The first gap of a non-separable three-dimensional optical lattice, without searching the zone

An atom in the infinite continuum has H = −(∂x² + ∂y² + 2∂z²) + V, of period 2π in each coordinate, with

V = −0.6 C₁ − 0.5 C₂ − 0.5 C₃ + 0.3 C₄ − 0.6 C₅
C₁ = cos x
C₂ = cos y
C₃ = cos z
C₄ = cos x cos z
C₅ = cos 2x cos y cos z

All quantities are dimensionless, and Eₙ(k) is the nth Bloch level. Bound Δ = min E₂(k) − max E₁(k).

Bounds are rounded outwards (lower ones down, upper ones up). Percentages and bounds on Δ come from the printed numbers.

First compare with separable potentials. For factors in [−1, 1], a product falls short of 1 by at most the sum of their shortfalls, and is at most the mean of their squares. Both bounds are exact at the origin:

−1 + cos x + cos z ≤ C₄ ≤ 1/2 + (1/4) cos 2x + (1/4) cos 2z
−2 + cos 2x + cos y + cos z ≤ C₅ ≤ 1/2 + (1/6) cos 4x + (1/6) cos 2y + (1/6) cos 2z
V ≥ V₋ = −0.6 − 0.3 cos x − 0.1 cos 4x − 0.5 cos y − 0.1 cos 2y − 0.2 cos z − 0.1 cos 2z
V ≤ V₊ = 1.35 − 0.6 cos x − 0.525 cos 2x − 1.1 cos y − 1.1 cos z + 0.075 cos 2z

Their bands are sums of one-dimensional bands, whose edges are periodic or antiperiodic levels. Leaving out the constants:

axis | V₋: band 1 starts above | V₋: band 2 starts above | V₊: band 1 ends below
x | −0.044 | 0.387 | −0.196
y | −0.123 | 0.476 | −0.415
z | −0.011 | 0.599 | −0.107

So E₁ ≤ 1.35 − 0.196 − 0.415 − 0.107 = 0.632 and, exciting along x, E₂ ≥ −0.6 + 0.387 − 0.123 − 0.011 = −0.347. These bounds overlap, so they don't decide whether there is a gap.

Next put walls at x, y, z = ±π. Every Bloch state is allowed by free (Neumann) walls, and every state within hard (Dirichlet) walls obeys any Bloch condition. So at all k, E₂ is at least the second free level N₂, and E₁ at most the first hard level D₁. The box's states separate by parity. Term by term V ≥ −(0.6×1 + 0.5×1 + 0.5×1 + 0.3×1 + 0.6×1) = −2.5, and subdividing the cell proves V ≥ v = −1.91.

The factor cosⁿ(x/2) vanishes on the walls, and has ⟨−∂x²⟩ = n²/(8n − 4) and ⟨cos hx⟩ = n!²/[(n − h)!(n + h)!]. The product with n = 2, 2 and 1 has kinetic energy 1/3 + 1/3 + 1/2, and ⟨C₁⟩ = 2/3, ⟨C₂⟩ = 2/3, ⟨C₃⟩ = 1/2, ⟨C₄⟩ = 1/3 and ⟨C₅⟩ = 1/18. So D₁ ≤ 0.250.

N₂ is the least of the second all-even free level and the other parities' lowest ones.

In large bases of sines and cosines, Ritz's method and a Schur complement, with V ≥ −1.91 on the omitted functions, give:

walls | first function | its energy | lowest level | second level
free | 1 | 0 | [−0.317, −0.316] | [0.871, 0.872]
free | sin(z/2) | 0.75 | [0.400, 0.401] | –
free | sin(y/2) | 0.5 | [0.26410, 0.26411] | –
free | sin(x/2) | 0.55 | [0.291, 0.292] | –
free | sin(y/2) sin(z/2) | 1.25 | [0.952, 0.953] | –
free | sin(x/2) sin(z/2) | 1.375 | [1.123, 1.124] | –
free | sin(x/2) sin(y/2) | 1.05 | [0.861, 0.862] | –
free | sin(x/2) sin(y/2) sin(z/2) | 1.875 | [1.744, 1.745] | –
hard | cos(x/2) cos(y/2) cos(z/2) | 0.275 | [0.18983, 0.18984] | –

So N₂ ≥ 0.26410, from the sin(y/2) level, D₁ ≤ 0.18984, and Δ ≥ 0.07426. Conversely, E₂ ≤ 0.26411 at k = (0, 1/2, 0) and E₁ ≥ 0.18983 at (1/2, 1/2, 1/2), so Δ ≤ 0.07428. Reflected in the walls, a box's states are Bloch states, and here the walls lose nothing within the precision. Smaller bases, with at least one function for each level, fall short of that upper bound on Δ as follows.

kinetic energy up to | free functions | N₂ ≥ | D₁ ≤ | Δ ≥ | relative shortfall | time
1 | 10 | −0.82 | 0.28 | −1.10 | 1581% | 0.1 s
2.5 | 26 | 0.24 | 0.28 | −0.04 | 154% | 0.3 s
5 | 59 | 0.2611 | 0.1957 | 0.0654 | 12% | 66 ms
10 | 138 | 0.2640 | 0.1911 | 0.0729 | 1.9% | 86 ms
20 | 343 | 0.26410 | 0.18984 | 0.07426 | 0.027% | 0.1 s

Moving one pair of walls to 0 and 2π gives N₂ ≥ −0.239 and D₁ ≤ 0.657 for x; N₂ ≥ −0.232 and D₁ ≤ 0.714 for y; N₂ ≥ 0.016 and D₁ ≤ 0.553 for z. Each of these fails to separate the bands.